A lower bound from an effective Hamiltonian: 4 electrons in 4 orbitals of formaldonitrone with its N–O bond stretched to 2.85 Å

Formaldonitrone (CH₃NO, SMILES C=[NH+][O-]), with its N–O bond stretched from 1.24 to 2.85 Å. It lies in the xy plane. Bond lengths in Å: C–N 1.29. We keep 4 electrons in 4 localized RHF/def2-SVP orbitals, and freeze the other 20. Filled in the mean field: 1 = sp(N), 2 = πz(C–N). Empty: 3 = p(O), 4 = πz*(C–N).
H = Σ h_pq E_pq + ½ Σ (pq|rs) (E_pq E_rs − δ_qr E_ps), where E_pq = a†_p↑ a_q↑ + a†_p↓ a_q↓. It is defined by these rounded integrals, in millihartree, with h_pq = h_qp and (pq|rs) = (qp|rs) = (rs|pq). Any others are small, and are set to zero.
h11 = −2180, h22 = −1853, h33 = −728, h44 = −1524, h13 = −119, h24 = 326
(11|11) = 736, (11|22) = 470, (11|33) = 233, (11|44) = 467, (22|22) = 496, (22|33) = 171, (22|44) = 498, (33|33) = 794, (33|44) = 166, (44|44) = 536
(12|12) = 34, (13|13) = 11, (14|14) = 38, (24|24) = 153
(11|13) = 55, (11|24) = −157, (22|13) = 34, (22|24) = −46, (33|13) = −46, (33|24) = −26, (44|13) = 34, (44|24) = −12
(12|14) = −34, (12|23) = 3, (12|34) = −4, (13|24) = −16, (14|23) = −3, (14|34) = 4

The aim is a lower bound on the lowest singlet level of one symmetry from a small matrix. The search is for the few configurations that have to be treated exactly. The exact low levels and their states were computed first, by diagonalization. No proof relies on them, but they were used to pose the problem, and help to choose the symmetry, where to start, which bounds to try or keep and when to stop. A ket such as |u2d0⟩ is the normalized, spin-adapted configuration with those occupations n1, n2, …, where u and d are single electrons that raise and lower the running spin by ½ (Condon–Shortley phases, creators in orbital order). Numbers are shown rounded, so 0.00 need not be exactly zero, and bounds are rounded outwards. Any number whose inputs aren't all shown comes from unrounded values, and a list of the lowest or largest may stop within a tie.

Setting up
Every term of H conserves the parity of n2 + n4. E₁ ≤ E₂ ≤ … are the levels of H on the 12 singlet configurations of 4 electrons with n2 + n4 even.
Measure energies from ⟨2200|H|2200⟩ = 2h11 + 2h22 + (11|11) + (22|22) + 4(11|22) − 2(12|12) = −2·2180 − 2·1853 + 736 + 496 + 4·470 − 2·34 = −5022. The mean field of |2200⟩, F_pq = h_pq + Σ_r n_r [(pq|rr) − ½(pr|rq)], has F11 = −538, F22 = −451, F33 = 69 and F44 = 215, with the rest at most 1 in size.
The lowest diagonal energies:
  |2200⟩ at 0
  ⟨u2d0|H|u2d0⟩ = F33 − F11 − (11|33) + 2(13|13) = 69 + 538 − 233 + 2·11 = 396 (sp(N) → p(O))
  ⟨2u0d|H|2u0d⟩ = F44 − F22 − (22|44) + 2(24|24) = 215 + 451 − 498 + 2·153 = 474 (πz → πz*)
  |udud⟩ at 675

Round 1
Gershgorin's theorem, with positive weights w, comes from a square (w_g c_f ± w_f c_g)² in the amplitudes of each two coupled configurations. Outside a chosen model space, it puts H above the diagonal matrix G_f = H_ff − R_f/w_f, with R_f = Σ |H_fg| w_g over the others outside. If the model space has m configurations, then by min-max level m + 1 is at least the lowest row G_f.
Take |2200⟩ as the model space. To reach a target t, start at w = 1 and keep raising each weight to the first whole number above R_f/(H_ff − t).
Take the target t = 60, the best for the fold below of ten that were tried, each raised by bisection as far as limited weights allow. One row falls short, needing 597/336 = 1.8 for |u2d0⟩. The weights settle at 3 for |u2d0⟩; 2 for |udud⟩, |uudd⟩ and |u0d2⟩; 1 elsewhere. For example:
  |u2d0⟩: 396 − (153·2 to |u0d2⟩ + 118.8·2 to |uudd⟩ + 441.7 to 6 others)/3 = 68
Solving numerically puts the best energy e for the fold below near −46. For comparison, first take e = 0.
Let i and j run over a model space, and on the span of the other configurations let H be at least a diagonal matrix with entries b_f > e. Completing the square in their amplitudes folds them into the effective Hamiltonian M_ij = H_ij − Σ_f H_if H_fj/(b_f − e) (Löwdin's partitioning). As H − e has no more negative eigenvalues than M − e, and M falls as e rises, level k is at least the lesser of e and M's k-th eigenvalue.
Fold into |2200⟩, with b_f = G_f and e = 0. The largest terms:
  |2002⟩: coupling 153; H_ff = 678, b_f − e = 513
  |uudd⟩: coupling 23; H_ff = 809, b_f − e = 214
  |udud⟩: coupling 19; H_ff = 675, b_f − e = 263
  |0202⟩: coupling 38; H_ff = 986, b_f − e = 858
Then:
  M11 = 0 − 153²/513 − 23²/214 − 38²/858 − … = −51.2
So E₁ ≥ −51.2. As e falls from 0, M rises at the rate Σ H_1f²/(b_f − e)² = 0.11 at first, so the two meet below −51.2/1.11 = −46, rounded up.
Fold into |2200⟩, with b_f = G_f and e = −46. The largest terms:
  |2002⟩: coupling 153; H_ff = 678, b_f − e = 559
  |uudd⟩: coupling 23; H_ff = 809, b_f − e = 260
  |udud⟩: coupling 19; H_ff = 675, b_f − e = 309
  |0202⟩: coupling 38; H_ff = 986, b_f − e = 904
Then:
  M11 = 0 − 153²/559 − 23²/260 − 38²/904 − … = −46.71
So E₁ ≥ −46.8.
A configuration with the coupling v to M's eigenvector costs the bound v²/(b_f − e), against a second-order estimate of v²/(H_ff − e). Moving it into the model space should save about the difference, but moving in a low configuration may instead raise every b_f.
Candidates:
  |2002⟩: H_ff = 678, v = 153, cost 42, estimate 32
  |u2d0⟩: H_ff = 396, v = 1.41, cost 0.018, estimate 0.0045
  |uudd⟩: H_ff = 809, v = 22.5, cost 1.9, estimate 0.59
  |udud⟩: H_ff = 675, v = 19, cost 1.2, estimate 0.50
Moving in each pair, with a new scan of the targets for each, but keeping equal weights where they do nearly as well:
  |2002⟩ and |u2d0⟩, with t = 430: E₁ ≥ −35.62
  |2002⟩ and |uudd⟩, with t = 190: E₁ ≥ −35.23
  |2002⟩ and |udud⟩, with t = 150: E₁ ≥ −35.64
  |u2d0⟩ and |uudd⟩, with equal weights: E₁ ≥ −40.56
  |u2d0⟩ and |udud⟩, with equal weights: E₁ ≥ −42.30
  |uudd⟩ and |udud⟩, with equal weights: E₁ ≥ −40.62

Round 2
Take |2200⟩, |2002⟩ and |uudd⟩ as the model space.
Take the target t = 190. One row falls short, needing 478/206 = 2.3 for |u2d0⟩. The weights settle at 3 for |u2d0⟩; 2 for |udud⟩; 1 elsewhere. For example:
  |u2d0⟩: 396 − (117·2 to |udud⟩ + 153 to |u0d2⟩ + 208 to 5 others)/3 = 198
Fold into |2200⟩, |2002⟩ and |uudd⟩, with b_f = G_f and e = −35.23. The largest terms:
  |2u0d⟩: couplings 0, 48, 0; H_ff = 474, b_f − e = 334
  |u2d0⟩: couplings 1.4, 0, −119; H_ff = 396, b_f − e = 233
  |udud⟩: couplings 19, 8, 109; H_ff = 675, b_f − e = 446
  |u0d2⟩: couplings 0, 0, −202; H_ff = 1074, b_f − e = 303
  |0u2d⟩: couplings 0, 0, 122; H_ff = 2308, b_f − e = 1332
Then:
  M11 = 0 − 38²/942 − 19²/446 − 11²/920 − … = −2.48
  M22 = 678 − 48²/334 − 34²/942 − 8²/446 − … = 669.65
  M33 = 809 − 202²/303 − 119²/233 − 109²/446 − … = 574.65
  M13 = 22.52 − 19·109/446 + 1.4·119/233 − 11·28/920 + … = 18.46
  M23 = 27.71 − 8·109/446 + 34·5.2/942 − 11·23/1805 = 25.80
M's lower triangle:
  |2200⟩: −2.48
  |2002⟩: 151.29, 669.65
  |uudd⟩: 18.46, 25.80, 574.65
Its eigenvalues are −35.23, 568.57 and 708.47. So E₁ ≥ −35.23.
The eigenvector for E₁ is (0.98, −0.21, −0.02). Candidates:
  |2u0d⟩: H_ff = 474, v = −10, cost 0.30, estimate 0.20
  |u2d0⟩: H_ff = 396, v = 3.85, cost 0.064, estimate 0.034
  |udud⟩: H_ff = 675, v = 14.6, cost 0.48, estimate 0.30
  |0202⟩: H_ff = 986, v = 30.2, cost 0.97, estimate 0.89
Moving in each pair, with a new scan of the targets for each, but keeping equal weights where they do nearly as well:
  |2u0d⟩ and |u2d0⟩, with t = 610: E₁ ≥ −34.94
  |2u0d⟩ and |udud⟩, with t = 280: E₁ ≥ −35.01
  |2u0d⟩ and |0202⟩, with t = 200: E₁ ≥ −35.07
  |u2d0⟩ and |udud⟩, with equal weights: E₁ ≥ −34.94
  |u2d0⟩ and |0202⟩, with t = 0.5 H_ff + 220: E₁ ≥ −35.01
  |udud⟩ and |0202⟩, with t = 0.5 H_ff + 80: E₁ ≥ −35.11

Round 3
Take |2200⟩, |2002⟩, |uudd⟩, |u2d0⟩ and |udud⟩ as the model space. Equal weights give:
  |2u0d⟩: 474 − (48.1 to |0202⟩ + 29 to |u0d2⟩ + 11 to |0u2d⟩) = 385.9
  |0202⟩: 986 − (48 to |2u0d⟩ + 4.2 to |u0d2⟩) = 934
  |u0d2⟩: 1074 − (143 to |0022⟩ + 29 to |2u0d⟩ + 28 to |0u2d⟩ + 9.9 to 2 others) = 864
The other four rows are at least 1324. So E₆ ≥ 385.
Fold into |2200⟩, |2002⟩, |uudd⟩, |u2d0⟩ and |udud⟩, with b_f = G_f and e = −34.94. The largest terms:
  |2u0d⟩: couplings 0, 48, 0, −28, −1.4; H_ff = 474, b_f − e = 421
  |u0d2⟩: couplings 0, 0, −202, 153, −69; H_ff = 1074, b_f − e = 899
  |0220⟩: couplings 11, 0, 28, −141, 8; H_ff = 1834, b_f − e = 1359
  |0202⟩: couplings 38, 34, −5.2, 5.7, −5; H_ff = 986, b_f − e = 969
  |0u2d⟩: couplings 0, 0, 122, −29, 72; H_ff = 2308, b_f − e = 1563
  |0022⟩: couplings 0, 11, 23, 0, 19; H_ff = 2512, b_f − e = 1843
Then:
  M11 = 0 − 38²/969 − 11²/1359 = −1.58
  M22 = 678 − 48.1²/421 − 34²/969 − 11²/1843 = 671.25
  M33 = 809 − 202²/899 − 122²/1563 − 28²/1359 − … = 753.10
  M44 = 396 − 153²/899 − 141²/1359 − 28²/421 − … = 352.81
  M34 = −118.80 + 202·153/899 + 28·141/1359 + 122·29/1563 + … = −79.24
M's lower triangle:
  |2200⟩: −1.58
  |2002⟩: 151.67, 671.25
  |uudd⟩: 22.50, 27.76, 753.10
  |u2d0⟩: 2.34, 3.00, −79.24, 352.81
  |udud⟩: 19.13, 8.22, 87.614, −102.91, 666.15
Its eigenvalues are −34.93, 315.60, 616.78, 698.40 and 845.88. So E₁ ≥ −34.94.

A trial state for E₁
Let ψ be the normalized lowest state in a trial space of selected configurations, with the mean μ (an upper bound), the residual r = (H − μ)ψ and the variance σ² = |r|². Select |2200⟩, |2002⟩, |uudd⟩, |u2d0⟩ and |udud⟩. Then μ = −33.6 and σ² = 1180. Here ψ = 0.98|2200⟩ − 0.21|2002⟩ − 0.02|udud⟩ − 0.02|uudd⟩ − 0.01|u2d0⟩.
The largest |r| are 30 on |0202⟩, 12 on |0220⟩ and 9.6 on |2u0d⟩. Add all above 10, and then any whose new residuals are above it, which takes the trial space from five to eight configurations. Then μ = −34.8 and σ² = 51.0.

Result
So E₁ lies in [−34.94, −34.8], a window of 0.14. Diagonalization gives E₁ = −34.8709 and E₂ = 312 (computed).

A second case: one C–N σ bond and one N–O σ bond of formaldonitrone with its H4–C–N–O dihedral at 88°

Formaldonitrone (CH₃NO, SMILES C=[NH+][O-]), turned about its C–N bond so that the dihedral H4–C–N–O is 88° (from 0°). Bond lengths in Å: C–N 1.29; N–O 1.24. We keep 4 electrons in 4 localized RHF/6-31G* orbitals, and freeze the other 20. Filled in the mean field: 1 = σ(N–O), 2 = σ(C–N). Empty: 3 = σ*(N–O), 4 = σ*(C–N).
Now H has these integrals:
h11 = −3023, h22 = −2883, h33 = −1725, h44 = −1366, h12 = −168, h13 = −187, h14 = 15, h23 = −43, h24 = 289, h34 = 45
(11|11) = 888, (11|22) = 482, (11|33) = 778, (11|44) = 447, (22|22) = 853, (22|33) = 490, (22|44) = 724, (33|33) = 760, (33|44) = 451, (44|44) = 688
(12|12) = 14, (13|13) = 187, (14|14) = 15, (23|23) = 26, (24|24) = 158, (34|34) = 21
(11|12) = 12, (11|13) = −28, (11|14) = 14, (11|23) = 39, (11|24) = −113, (11|34) = 6, (22|12) = 10, (22|13) = 115, (22|14) = −20, (22|23) = −20, (22|24) = −74, (22|34) = 1, (33|12) = 8, (33|13) = −35, (33|14) = 12, (33|23) = 30, (33|24) = −116, (33|34) = 8, (44|12) = 4, (44|13) = 101, (44|14) = −15, (44|23) = −18, (44|24) = −22, (44|34) = 2
(12|13) = 16, (12|14) = −11, (12|23) = 16, (12|24) = −11, (12|34) = −13, (13|14) = −2, (13|23) = −8, (13|24) = −47, (13|34) = 8, (14|23) = −11, (14|24) = −7, (14|34) = 15, (23|24) = −4, (23|34) = −18, (24|34) = −15

The aim is a lower bound on the lowest singlet level from a small matrix. The search is for the few configurations that have to be treated exactly. Again the exact levels and states were used to pose the problem, and help to choose where to start, which bounds to try or keep and when to stop.

Setting up
E₁ ≤ E₂ ≤ … are the levels of H on the 20 singlet configurations of 4 electrons.
Measure energies from ⟨2200|H|2200⟩ = 2h11 + 2h22 + (11|11) + (22|22) + 4(11|22) − 2(12|12) = −2·3023 − 2·2883 + 888 + 853 + 4·482 − 2·14 = −8171. The mean field of |2200⟩ has F11 = −1185, F22 = −1080, F33 = 598, F44 = 803, F12 = −146 and F34 = 65, with the rest at most 1 in size.
The lowest diagonal energies:
  |2200⟩ at 0
  ⟨2ud0|H|2ud0⟩ = F33 − F22 − (22|33) + 2(23|23) = 598 + 1080 − 490 + 2·26 = 1240 (σ(C–N) → σ*(N–O))
  ⟨u2d0|H|u2d0⟩ = F33 − F11 − (11|33) + 2(13|13) = 598 + 1185 − 778 + 2·187 = 1379 (σ(N–O) → σ*(N–O))
  |2u0d⟩ at 1475, |u20d⟩ at 1571, |udud⟩ at 2388

Round 1
Take |2200⟩ as the model space. Equal weights give:
  |2ud0⟩: 1240 − (167 to |ud20⟩ + 122 to |u2d0⟩ + 69.3 to |2020⟩ + 295.8 to 13 others) = 585.9
  |u2d0⟩: 1379 − (158 to |u0d2⟩ + 122 to |2ud0⟩ + 83 to |0u2d⟩ + 272 to 13 others) = 744
  |2u0d⟩: 1475 − (187 to |0u2d⟩ + 128 to |u20d⟩ + 83 to |u0d2⟩ + 344 to 13 others) = 733
The other 16 rows are at least 873. So E₂ ≥ 585. Ten targets for unequal weights were also tried in the fold below, but gain little or nothing. Solving numerically puts the best energy e for the fold below near −36. For comparison, first take e = 0.
Fold into |2200⟩, with b_f = G_f and e = 0. The largest terms:
  |2002⟩: coupling 158; H_ff = 2727, b_f − e = 1933
  |uudd⟩: coupling 62; H_ff = 2704, b_f − e = 1999
  |udud⟩: coupling 58; H_ff = 2388, b_f − e = 1197
  |0220⟩: coupling 187; H_ff = 2476, b_f − e = 1824
Then:
  M11 = 0 − 187²/1824 − 158²/1933 − 58²/1197 − … = −37.34
So E₁ ≥ −37.4. As e falls from 0, M rises at the rate Σ H_1f²/(b_f − e)² = 0.021 at first, so the two meet below −37/1.02 = −36.
Fold into |2200⟩, with b_f = G_f and e = −36. The largest terms:
  |2002⟩: coupling 158; H_ff = 2727, b_f − e = 1969
  |uudd⟩: coupling 62; H_ff = 2704, b_f − e = 2035
  |udud⟩: coupling 58; H_ff = 2388, b_f − e = 1233
  |0220⟩: coupling 187; H_ff = 2476, b_f − e = 1860
Then:
  M11 = 0 − 187²/1860 − 158²/1969 − 58²/1233 − … = −36.61
So E₁ ≥ −36.7.
Candidates:
  |2ud0⟩: H_ff = 1240, v = −1.4, cost 0.003, estimate 0.002
  |2002⟩: H_ff = 2727, v = 158, cost 13, estimate 9.0
  |u2d0⟩: H_ff = 1379, v = −1.4, cost 0.003, estimate 0.001
  |0220⟩: H_ff = 2476, v = 187, cost 19, estimate 14
Moving in each one, with a new scan of the targets for each, but keeping equal weights where they do nearly as well:
  |2ud0⟩, with equal weights: E₁ ≥ −36.2
  |2002⟩, with equal weights: E₁ ≥ −32.8
  |u2d0⟩, with equal weights: E₁ ≥ −36.5
  |0220⟩, with equal weights: E₁ ≥ −31.6

Round 2
Take |2200⟩ and |0220⟩ as the model space. Equal weights give:
  |2ud0⟩: 1240 − (167 to |ud20⟩ + 122 to |u2d0⟩ + 69.3 to |2020⟩ + 273.2 to 12 others) = 608.5
  |u2d0⟩: 1379 − (158 to |u0d2⟩ + 122 to |2ud0⟩ + 83 to |0u2d⟩ + 261 to 12 others) = 755
  |2u0d⟩: 1475 − (187 to |0u2d⟩ + 128 to |u20d⟩ + 83 to |u0d2⟩ + 344 to 13 others) = 733
The other 15 rows are at least 884. So E₃ ≥ 608.
Fold into |2200⟩ and |0220⟩, with b_f = G_f and e = −31.6. The largest terms:
  |2002⟩: couplings 158, 0; H_ff = 2727, b_f − e = 1965
  |ud20⟩: couplings 11, −190; H_ff = 2394, b_f − e = 1782
  |uudd⟩: couplings 62, 81; H_ff = 2704, b_f − e = 2112
  |02ud⟩: couplings −2.8, 83; H_ff = 2883, b_f − e = 2250
  |0022⟩: couplings 0, 158; H_ff = 5199, b_f − e = 4657
Then:
  M11 = 0 − 158²/1965 − 58²/1250 − 62²/2112 − … = −17.7
  M22 = 2476 − 190²/1782 − 158²/4657 − 81²/2112 − … = 2442.4
  M12 = 187 − 62·81/2112 + 11·190/1782 − 58·21/1250 + … = 184.6
M's lower triangle:
  |2200⟩: −17.7
  |0220⟩: 184.6, 2442.4
Its eigenvalues are −31.5 and 2456.2. So E₁ ≥ −31.6.
The eigenvector for E₁ is (1.00, −0.07). Candidates:
  |2ud0⟩: H_ff = 1240, v = 0.27, cost 0.000, estimate 0.000
  |2002⟩: H_ff = 2727, v = 158, cost 13, estimate 9.0
  |u2d0⟩: H_ff = 1379, v = −0.57, cost 0.000, estimate 0.000
  |uudd⟩: H_ff = 2704, v = 56, cost 1.5, estimate 1.15
  |udud⟩: H_ff = 2388, v = 56, cost 2.5, estimate 1.3
Moving in each pair, with a new scan of the targets for each, but keeping equal weights where they do nearly as well:
  |2ud0⟩ and |2002⟩, with t = 0.9 H_ff − 400: E₁ ≥ −27.15
  |2ud0⟩ and |u2d0⟩, with t = 0.8 H_ff − 160: E₁ ≥ −30.30
  |2ud0⟩ and |uudd⟩, with equal weights: E₁ ≥ −29.49
  |2ud0⟩ and |udud⟩, with t = 0.9 H_ff − 340: E₁ ≥ −28.79
  |2002⟩ and |u2d0⟩, with t = 0.9 H_ff − 410: E₁ ≥ −27.17
  |2002⟩ and |uudd⟩, with t = 0.9 H_ff − 410: E₁ ≥ −26.60
  |2002⟩ and |udud⟩, with equal weights: E₁ ≥ −26.11
  |u2d0⟩ and |uudd⟩, with equal weights: E₁ ≥ −29.68
  |u2d0⟩ and |udud⟩, with t = 0.9 H_ff − 330: E₁ ≥ −28.72
  |uudd⟩ and |udud⟩, with equal weights: E₁ ≥ −28.73

Round 3
Take |2200⟩, |0220⟩, |2002⟩ and |udud⟩ as the model space. Equal weights give:
  |2ud0⟩: 1240 − (167 to |ud20⟩ + 122 to |u2d0⟩ + 69.3 to |2020⟩ + 215.9 to 10 others) = 665.8
  |u2d0⟩: 1379 − (158 to |u0d2⟩ + 122 to |2ud0⟩ + 83 to |0u2d⟩ + 254 to 11 others) = 762
The other 14 rows are at least 817. So E₅ ≥ 665.
Fold into |2200⟩, |0220⟩, |2002⟩ and |udud⟩, with b_f = G_f and e = −26.11. The largest terms:
  |20ud⟩: couplings −5.7, 0, 86, −193; H_ff = 2642, b_f − e = 2202
  |ud20⟩: couplings 11, −190, 0, 89; H_ff = 2394, b_f − e = 1866
  |uudd⟩: couplings 62, 81, 81, 263; H_ff = 2704, b_f − e = 2451
  |ud02⟩: couplings 9.9, 0, −199, 81; H_ff = 2886, b_f − e = 2325
  |02ud⟩: couplings −2.8, 83, 0, −196; H_ff = 2883, b_f − e = 2440
  |0022⟩: couplings 0, 158, 187, 58; H_ff = 5199, b_f − e = 4897
Then:
  M11 = 0 − 62²/2451 − 26²/2554 − 15²/3253 − … = −2.05
  M22 = 2476 − 190²/1866 − 158²/4897 − 83²/2440 − … = 2444.65
  M33 = 2727 − 199²/2325 − 187²/4897 − 74²/844 − … = 2688.49
  M44 = 2388 − 263²/2451 − 193²/2202 − 196²/2440 − … = 2311.80
  M23 = 0 − 158·187/4897 − 81·81/2451 − 23·21/692 + … = −10.01
M's lower triangle:
  |2200⟩: −2.05
  |0220⟩: 185.87, 2444.65
  |2002⟩: 156.68, −10.01, 2688.49
  |udud⟩: 49.86, 24.17, 20.81, 2311.80
Its eigenvalues are −26.10, 2306.27, 2463.67 and 2699.06. So E₁ ≥ −26.11.

A trial state for E₁
Select |2200⟩, |0220⟩, |2002⟩ and |udud⟩. Then μ = −24.3 and σ² = 4410. Here ψ = 1.00|2200⟩ − 0.07|0220⟩ − 0.06|2002⟩ − 0.02|udud⟩.
The largest |r| are 45 on |uudd⟩, 24 on |2020⟩ and 24 on |0022⟩. Totals above each cut:
  above 30: one configuration, gain 0.75, share 47%
  above 20: four configurations, gain 1.3, share 85%
  above 10: six configurations, gain 1.4, share 97%
  above 3: 12 configurations, gain 1.5, share 99.7%
Here the gains are second-order estimates, and the shares are parts of |r|². Add all above 10, which takes the trial space from four to 10 configurations. Then μ = −25.8 and σ² = 147.

Result
So E₁ lies in [−26.11, −25.8], a window of 0.31. Diagonalization gives E₁ = −25.8931 and E₂ = 1109 (computed).